Certifying the spin gap of a C₈H₈ cation with one triangle in the extended Hubbard model

The neutral parent is C₈H₈, with the SMILES [CH2]C(=C)C1=C([CH2])C1=C. Its eight carbons, numbered in that order, have one π orbital each, and the eight bonds are 1–2–3, 4–5–6, 7–8, 2–4, 4–7 and 5–7. The Hamiltonian is H = −t Σ hᵢⱼ + U Σ nᵢ↑nᵢ↓ + V Σ (nᵢ − 1)(nⱼ − 1), where hᵢⱼ = Σσ (c†ᵢσ cⱼσ + h.c.) hops along a bond. Here t = 1, U = 6 and V = 1 on the bonds, so energies are in units of t.

For seven π electrons in this finite lattice model, E(S) is the lowest energy with total spin S. Which spin lies lowest, and by how much?

Bounds are rounded outwards (lower ones down, upper ones up). Gaps and percentages come from the rounded numbers.

The Hückel levels are −2.473, −1.463, −0.618, 0 (twice), 1, 1.618 and 1.935, so seven free electrons leave an open shell, with one in the two orbitals at 0. That level is spanned by |1⟩ − |3⟩ and |1⟩ − |4⟩ + |6⟩ + |8⟩.

S | multiplets | free electrons | E(S) ≤ (numerical eigenvector)
1/2 | 2,352 | −9.11 | −5.173
3/2 | 1,344 | −8.49 | −5.057
5/2 | 216 | −6.03 | −4.048
7/2 | 8 | −1.94 | −1.935

The trial states suggest Δ = E(3/2) − E(1/2) ≈ 0.116, but a positive lower bound on Δ needs a lower bound on E(3/2) above −5.173. We minimize ⟨H⟩ over moments for which ⟨A†B⟩ is a positive semidefinite matrix, and verify the dual solution in interval arithmetic. The sector enters as ⟨A†Z⟩ = 0 for Z = Σnᵢ − 7 and the total Sᶻ − S and S⁺, which annihilate a multiplet's top state. Moments are averaged over the four permutations of the atoms that preserve H. Rung 0 draws A and B from 1, cᵢσ, nᵢ, nᵢ↑nᵢ↓, cᵢ↑cᵢ↓ and the spins Sᵢ, and each later rung adds a family, all together with adjoints, spin-rotated images and i ↔ j.

rung | added | moments | seconds | E(1/2) ≥ | E(3/2) ≥ | Δ ≥ | Δ ≤
0 | – | 188 and 188 | 0.3 | −9.533 | −8.951 | −3.778 | 4.476
1 | nᵢ↓cᵢ↑ on the 8 atoms | 266 and 266 | 0.4 | −6.821 | −6.404 | −1.231 | 1.764
2 | c†c and cc on all 28 pairs (the D, Q and G conditions) | 1278 and 1278 | 18 | −5.610 | −5.263 | −0.090 | 0.553
3 | Sᶻᵢcⱼ↑ + S⁻ᵢcⱼ↓ on the 8 bonds | 1437 and 1437 | 21 | −5.550 | −5.240 | −0.067 | 0.493
4 | nᵢcⱼ↑ on the 8 bonds | 1707 and 1707 | 24 | −5.468 | −5.170 | 0.003 | 0.411
5 | c†ⱼ↓cᵢ↑cᵢ↓ on the 8 bonds | 2057 and 2057 | 32 | −5.351 | −5.132 | 0.041 | 0.294
6 | Sᶻᵢcₖ↑ + S⁻ᵢcₖ↓ on the 9 pairs i, k two bonds apart | 2620 and 2620 | 52 | −5.292 | −5.118 | 0.055 | 0.235

Rung 4 is the first to prove Δ > 0, and the last bracket is 155% as wide as the expected gap. For the other spins, rung 2 without the condition on S⁺ gives E(S) ≥ −4.058 for all S ≥ 5/2. So the ground state is a doublet, and these bounds put every other spin at least 0.055 higher. Here the sectors are small enough for verified Cholesky factorizations of H − E. With the numerical eigenvectors they give −5.1737 ≤ E(1/2) ≤ −5.1736 and −5.0575 ≤ E(3/2) ≤ −5.0574, so 0.1161 ≤ Δ ≤ 0.1163. The differences of each rung's two lower bounds, 0.417, 0.347, 0.310, 0.298, 0.219 and 0.174 from rung 1 on, are only estimates. At rung 5, a rotation-invariant mixture with only ⟨S²⟩ ≥ 15/4 has 922 moments and gives E(3/2) ≥ −5.321, a loss of 0.189. Keeping Sᶻ = 3/2 but dropping the condition on S⁺ gives −5.133, a loss of 0.001.

Some uncertified moments at rung 6, beside the symmetry-averaged trial states', are:

moment | S = 1/2, optimum | S = 1/2, trial | S = 3/2, optimum | S = 3/2, trial
⟨Sᶻ₁⟩ | 0.251 | 0.313 | 0.337 | 0.336
⟨Sᶻ₂⟩ | −0.080 | −0.100 | −0.119 | −0.135
⟨Sᶻ₄⟩ | 0.003 | −0.006 | 0.083 | 0.084
⟨Sᶻ₅⟩ | −0.004 | −0.006 | 0.014 | 0.009
⟨Sᶻ₆⟩ | 0.041 | −0.004 | 0.416 | 0.430
⟨h₁₂⟩ | 0.884 | 0.889 | 0.870 | 0.886
⟨h₂₄⟩ | 0.772 | 0.719 | 0.722 | 0.674
⟨h₄₅⟩ | 0.944 | 0.991 | 0.969 | 0.999
⟨h₅₆⟩ | 0.869 | 0.858 | 0.661 | 0.640
⟨h₅₇⟩ | 0.853 | 0.852 | 1.056 | 1.070
electrons per orbital at −1.463 | 1.670 | 1.673 | 1.665 | 1.674
electrons per orbital at −0.618 | 1.351 | 1.377 | 0.986 | 0.976
electrons per orbital at 0.000 | 0.799 | 0.770 | 0.975 | 0.976
electrons per orbital at 1.000 | 0.276 | 0.303 | 0.300 | 0.296
electrons per orbital at 1.618 | 0.139 | 0.129 | 0.119 | 0.117

For other values of V the first rungs give these lower bounds on Δ.

V | E(1/2) ≤ | E(3/2) ≤ | difference | rung 1 | rung 2 | rung 3 | rung 4 | rung 5
0 | −4.801 | −4.717 | 0.084 | −0.623 | −0.076 | −0.023 | 0.003 | 0.031
0.75 | −5.067 | −4.961 | 0.106 | −1.071 | −0.083 | −0.053 | 0.005 | 0.040
1.5 | −5.423 | −5.278 | 0.145 | −1.564 | −0.099 | −0.084 | 0.002 | 0.045
3 | −6.756 | −6.321 | 0.435 | −2.634 | 0.112 | 0.112 | 0.180 | 0.224
6 | −15.876 | −14.142 | 1.734 | −3.017 | 1.341 | 1.341 | 1.623 | 1.661